Boundary terms in a cluster bound for the t–J model on a two-dimensional net with triangles and two sites per cell at n = 1/2

Spin-½ electrons move on an infinite two-dimensional lattice with sites A and B in each cell, and the operators c are projected so that no site is doubly occupied. Each cell's bonds, with the far end's cell offset in brackets, are of three types:
  α: A–B
  β: A–A(1,0), B–B(1,1)
  γ: B–A(1,0), A–B(1,1)
Each site has five bonds.

  H = Σ_bonds [−t T_ij + J(S_i·S_j − (1/4) n_i n_j)],

with T_ij = Σ_σ (c†_iσ c_jσ + h.c.), n_i = n_i↑ + n_i↓ and S_i the spin at i. Here t = −1 and J = 0.5. There are n = 1/2 electrons per site, or 1 per cell, and e is the ground-state energy per site.

Take the cluster A00 A11 B11 A21 B22, with sites numbered 1 to 5 in that order. Sites are named by position, so B10 is site B of cell (1,0). Which equalities between the means of equivalent operators raise its lower bound on e most, starting from equal weights?

Bounds are rounded outwards (lower ones down, upper ones up). Gaps and percentages come from the printed numbers.

Averaging a ground state over the lattice's symmetries keeps its energy and gives equivalent terms equal means. All sites are equivalent. So if a cluster operator h has the same total coefficient, for each type of term, as one cell of H − μ Σ n_i, then 2e − μ = ⟨h⟩, which is at least the lowest level λ of h over all sectors of particle number and Sᶻ. Each bound has its own best μ, and a cluster's means refer to a mixture of the lowest states of h with the right density. The cluster has the bonds α 23, β 24 35, γ 13 25 34. Equal weights give
  h = (T_23 + T_24 + T_35) + (2/3)(T_13 + T_25 + T_34) + 0.5(S_2·S_3 + S_2·S_4 + S_3·S_5) − 0.125(n_2 n_3 + n_2 n_4 + n_3 n_5) + (1/3)(S_1·S_3 + S_2·S_5 + S_3·S_4) − (1/12)(n_1 n_3 + n_2 n_5 + n_3 n_4) − μ[0.4(n_1 + n_2 + n_3 + n_4 + n_5)],
and e ≥ −1.3496 at μ ≈ −0.70. The largest sector has 30 states. Some of the means that should agree are (uncertified)
  T_24 −0.758, T_35 −0.603;
  S_2·S_4 −0.009, S_3·S_5 −0.050;
  n_2 n_4 0.136, n_3 n_5 0.198;
  T_13 −0.613, T_25 −0.293, T_34 −0.287;
  S_1·S_3 −0.080, S_2·S_5 −0.047, S_3·S_4 0.014;
  n_1 n_3 0.125, n_2 n_5 0.270, n_3 n_4 0.252;
  n_1 0.344, n_2 0.618, n_3 0.598, n_4 0.457, n_5 0.484.

Upper bounds come from trial states. Uncorrelated sites, filled at random, have energy −5/64. A Fermi sea with one fixed spin direction on each site (a net spin of 0.25 per site) gives e ≤ −0.9456. Separate strips holding 13/15 of the bonds, in matrix-product states of bond dimension 50, give e ≤ −0.8954. A gap is the distance from a lower bound to −0.9456, relative to the energy −5/64 + 0.9456 ≈ 0.8675 gained over the uncorrelated sites.

If operators F and G are equivalent in the lattice, a multiple of F − G may be added to h, and the best one forces ⟨F⟩ = ⟨G⟩. We write S_ij = ½ c†_i σ c_j + h.c. (σ being the Pauli matrices). For the five types of operator whose means disagree most, among simple ones on up to three orbitals, imposing just the most violated relation gives
  T_34 − T_13, with mean 0.326: e ≥ −1.3299;
  n_2 − n_1, with mean 0.274: e ≥ −1.3300;
  T_35 − T_24, with mean 0.155: e ≥ −1.3410;
  n_2 n_5 − n_1 n_3, with mean 0.145: e ≥ −1.3425;
  n_4 T_35 − n_5 T_24, with mean 0.105: e ≥ −1.3458.
Each step below makes such trials and keeps the best, reoptimizing all coefficients. An arrow is a translation, and ~ another symmetry.
step | F | G | their sites | ⟨F⟩, ⟨G⟩ before | both after | lower bound | its rise as a share of the starting gap
1 | T_34 | T_13 | B11 A21 ~ A00 B11 | −0.287, −0.613 | −0.466 | −1.3299 | 4.9%
2 | n_2 | n_1 | A11 → A00 | 0.604, 0.322 | 0.489 | −1.3100 | 4.9%
3 | n_1 n_3 | n_2 n_5 | A00 B11 → A11 B22 | 0.270, 0.145 | 0.191 | −1.2966 | 3.3%
4 | n_3 n_5 | n_2 n_4 | B11 B22 ~ A11 A21 | 0.144, 0.075 | 0.096 | −1.2912 | 1.3%
5 | T_25 | T_13 | A11 B22 → A00 B11 | −0.413, −0.472 | −0.466 | −1.2894 | 0.4%
6 | n_4 | n_3 | A21 ~ B11 | 0.529, 0.482 | 0.490 | −1.2873 | 0.5%
7 | T_35 | T_24 | B11 B22 ~ A11 A21 | −0.767, −0.793 | −0.774 | −1.2866 | 0.2%
8 | n_5 | n_4 | B22 ~ A21 | 0.507, 0.493 | 0.501 | −1.2862 | 0.1%
9 | S_3·S_24 | S_2·S_35 | B11 A11 A21 ~ A11 B11 B22 | 0.223, 0.210 | 0.221 | −1.2856 | 0.1%
10 | S_4·S_23 | S_5·S_23 | A21 A11 B11 ~ B22 A11 B11 | −0.109, −0.119 | −0.114 | −1.2854 | 0.05%
11 | n_4 T_35 | n_5 T_24 | A21 B11 B22 ~ B22 A11 A21 | −0.371, −0.380 | −0.377 | −1.2850 | 0.1%
12 | n_3 S_2·S_5 | n_2 S_3·S_4 | B11 A11 B22 ~ A11 B11 A21 | −0.005, −0.009 | −0.007 | −1.2842 | 0.2%
13 | S_5·S_24 | S_4·S_35 | B22 A11 A21 ~ A21 B11 B22 | 0.269, 0.265 | 0.268 | −1.2837 | 0.1%
14 | n_4 T_23 | n_5 T_23 | A21 A11 B11 ~ B22 A11 B11 | 0.078, 0.073 | 0.076 | −1.2836 | 0.02%
15 | n_5 | n_1 | B22 ~ A00 | 0.502, 0.498 | 0.500 | −1.2834 | 0.05%

Steps 9, 10, 11, 12, 13 and 14 bring in operators that h did not contain. Rounded to three decimals, the final certificate, at μ = −1.127, adds to h
  −0.022(T_34 − T_13) + 0.543(n_2 − n_1) + 0.89(n_1 n_3 − n_2 n_5) − 0.238(n_3 n_5 − n_2 n_4) + 0.457(T_25 − T_13) + 0.051(n_4 − n_3) + 0.471(T_35 − T_24) + 0.272(n_5 − n_4) + 0.616(S_3·S_24 − S_2·S_35) + 0.294(S_4·S_23 − S_5·S_23) + 0.165(n_4 T_35 − n_5 T_24) + 1.088(n_3 S_2·S_5 − n_2 S_3·S_4) + 0.282(S_5·S_24 − S_4·S_35) + 0.199(n_4 T_23 − n_5 T_23) + 0.25(n_5 − n_1).
With 0, 1, 2, … electrons the lowest levels are about 0.00, −1.06, −1.440, −1.440, −1.36, 0.15. The proved minimum gives e ≥ [−1.4397 − 1.127]/2 ≥ −1.2834.

Optimizing the weights of H's terms imposes 13 relations and gives −1.2850. Whole families add to that:
family | more relations | lower bound | share of that gap closed
+ n_k T_ij | 6 | −1.2833 | 0.5%
+ S_k·S_ij | 6 | −1.2833 | 0.5%
+ n_k S_i·S_j | 6 | −1.2833 | 0.5%
+ n_k n_i n_j | 2 | −1.2834 | 0.5%
+ the families on up to three orbitals together | 20 | −1.2833 | 0.5%
The single families' largest mismatches at the optimized weights are n_4 T_35 −0.371 against n_5 T_24 −0.381; S_4·S_25 0.169 against S_5·S_34 0.162; n_2 S_4·S_5 −0.014 against n_3 S_4·S_5 −0.018; n_3 n_4 n_5 0.024 against n_2 n_4 n_5 0.019.
The last row took 0.1 s from a warm start, and the 15 chosen relations reach 99.8% of its gain over their starting point.

The gap 0.3377 of the best bound splits among the terms of H by the difference of their uncertified means:
term | coefficient per site | mean in the bound | in the best trial state | part of the gap
T_ij on α bonds | 0.5 | 0.2154 | −0.4084 | −0.3119
S_i·S_j on α bonds | 0.25 | −0.1350 | 0.0521 | 0.0468
n_i n_j on α bonds | −0.0625 | 0.2532 | 0.2083 | 0.0028
T_ij on β bonds | 1 | −0.7875 | −0.2654 | 0.5221
S_i·S_j on β bonds | 0.5 | −0.0412 | 0.0581 | 0.0497
n_i n_j on β bonds | −0.125 | 0.0876 | 0.2324 | −0.0181
T_ij on γ bonds | 1 | −0.4442 | −0.4761 | −0.0319
S_i·S_j on γ bonds | 0.5 | −0.1069 | 0.0483 | 0.0776
n_i n_j on γ bonds | −0.125 | 0.1979 | 0.1933 | 0.0006

Result: −1.2833 ≤ e ≤ −0.9456, a gap of 39%. The lower bound comes from adding the family n_k T_ij, by a separate certificate that is not shown.